Four strictly correlated electrons in a dot of 14 squares

In the continuous plane, the density ρ is constant on unit squares, listed with their lowest corners: A (2,0) 0.1, B (3,0) 0.1, C (1,1) 0.2, D (2,1) 0.15, E (3,1) 0.15, F (4,1) 0.1, G (1,2) 0.35, H (2,2) 0.3, J (3,2) 0.2, K (4,2) 0.15, L (0,3) 0.8, M (1,3) 0.6, P (2,3) 0.45, Q (3,3) 0.35. Pairs at distance d repel with w = 1/d. V is the least mean repulsion of any plan, a joint distribution of the 4 positions with density ρ.

Bounds on V are rounded outwards (lower ones down, upper ones up). Gaps come from the printed numbers.

With ∫rρ = (8.55, 11.2) and ∫r²ρ ≈ 59.167, the mean d² of a pair is at most (2/3)(59.167 − 198.543/4) ≈ 6.354, which would need a fixed centre of mass. As w is falling and convex in d², V ≥ 2.380.

A plan on cell centres becomes a continuous one, with the same distances, when all particles slide together across their cells. This one gives V ≤ 3.085:
probability | cells | d² | repulsion, rounded
0.05 | AGMQ | 5, 10, 10, 1, 5, 4 | 0.4472 + 0.3162 + 0.3162 + 1.0000 + 0.4472 + 0.5000 = 3.0268
0.05 | AHMQ | 4, 10, 10, 2, 2, 4 | 0.5000 + 0.3162 + 0.3162 + 0.7071 + 0.7071 + 0.5000 = 3.0466
0.05 | BGMQ | 8, 13, 9, 1, 5, 4 | 0.3536 + 0.2774 + 0.3333 + 1.0000 + 0.4472 + 0.5000 = 2.9115
0.05 | BHLM | 5, 18, 13, 5, 2, 1 | 0.4472 + 0.2357 + 0.2774 + 0.4472 + 0.7071 + 1.0000 = 3.1146
0.05 | CFMP | 9, 4, 5, 13, 8, 1 | 0.3333 + 0.5000 + 0.4472 + 0.2774 + 0.3536 + 1.0000 = 2.9115
0.15 | CJLP | 5, 5, 5, 10, 2, 4 | 0.4472 + 0.4472 + 0.4472 + 0.3162 + 0.7071 + 0.5000 = 2.8649
0.15 | DLMQ | 8, 5, 5, 1, 9, 4 | 0.3536 + 0.4472 + 0.4472 + 1.0000 + 0.3333 + 0.5000 = 3.0813
0.15 | EGLP | 5, 13, 5, 2, 2, 4 | 0.4472 + 0.2774 + 0.4472 + 0.7071 + 0.7071 + 0.5000 = 3.0860
0.05 | FGLP | 10, 20, 8, 2, 2, 4 | 0.3162 + 0.2236 + 0.3536 + 0.7071 + 0.7071 + 0.5000 = 2.8076
0.05 | GJLP | 4, 2, 2, 10, 2, 4 | 0.5000 + 0.7071 + 0.7071 + 0.3162 + 0.7071 + 0.5000 = 3.4375
0.15 | HKLM | 4, 5, 2, 17, 10, 1 | 0.5000 + 0.4472 + 0.7071 + 0.2425 + 0.3162 + 1.0000 = 3.2130
0.05 | HLMQ | 5, 2, 2, 1, 9, 4 | 0.4472 + 0.7071 + 0.7071 + 1.0000 + 0.3333 + 0.5000 = 3.6947

For a lower bound, take any plan and round each coordinate up or down at random, independently and without bias, to a mesh of spacing h. That adds a variance of h²/6 on average, so if w″ ≤ κ the repulsion rises by at most κh²/6 for each pair and axis, or 2κh² in all. Lowering 1/d to (3c² − d²)/(2c³) for d < c makes κ = 2/c³. Whatever the plan, each cell's weight goes equally to its corners, giving node occupations m. So for any potential u on the nodes, the rounded plan costs at least the mesh bound, Σmu + min(repulsion − Σu), minimized over all their configurations. For h = 1 and c = 2.3, with an optimal u rounded:
y = 0, x = 2, 3, 4: m = 0.025, 0.05, 0.025; u = 0.108, 0.086, 0
y = 1, x = 1, 2, 3, 4, 5: m = 0.05, 0.1125, 0.125, 0.0875, 0.025; u = 0.275, 0.414, 0.376, 0.21, 0
y = 2, x = 1, 2, 3, 4, 5: m = 0.1375, 0.25, 0.2, 0.15, 0.0625; u = 0.592, 0.745, 0.668, 0.418, 0.111
y = 3, x = 0, 1, 2, 3, 4, 5: m = 0.2, 0.4375, 0.425, 0.325, 0.175, 0.0375; u = 0.415, 0.719, 0.872, 0.767, 0.472, 0.13
y = 4, x = 0, 1, 2, 3, 4: m = 0.2, 0.35, 0.2625, 0.2, 0.0875; u = 0.327, 0.601, 0.702, 0.597, 0.323
Rounded down, Σmu is 2.3161 and the minimum is 0.1702, with particles at (3, 1), (1, 3), (4, 3) and (1, 4).

Finer meshes, with upper bounds from sliding plans across cells of side h (the best of which stands for V in gap/V), give
h | nodes | c | mesh bound | 2κh², rounded up | V ≥ | V ≤ | gap/V | time
1 | 24 | 2.3 | 2.486 | 0.329 | 2.157 | 3.085 | 33% | 0.05 s
1/2 | 75 | 1.8 | 2.709 | 0.172 | 2.537 | 2.893 | 12% | 1 s
1/3 | 154 | 1.7 | 2.753 | 0.091 | 2.662 | 2.855 | 6.8% | 14 s

Averages over the finest plan (uncertified):
one electron in | the others' centre | nearest neighbour
A, around (2.5, 0.5) | (2.0, 3.2) | 2.4
B, around (3.5, 0.5) | (1.8, 3.2) | 2.5
C, around (1.5, 1.5) | (2.3, 3.1) | 1.9
D, around (2.5, 1.5) | (1.9, 3.4) | 1.9
E, around (3.5, 1.5) | (1.7, 3.3) | 2.1
F, around (4.5, 1.5) | (1.7, 3.1) | 2.5
G, around (1.5, 2.5) | (2.4, 2.9) | 1.5
H, around (2.5, 2.5) | (2.1, 3.0) | 1.6
J, around (3.5, 2.5) | (1.5, 2.8) | 1.9
K, around (4.5, 2.5) | (1.6, 2.9) | 2.2
L, around (0.5, 3.5) | (2.6, 2.6) | 1.5
M, around (1.5, 3.5) | (2.3, 2.6) | 1.4
P, around (2.5, 3.5) | (2.1, 2.5) | 1.6
Q, around (3.5, 3.5) | (1.6, 2.7) | 1.8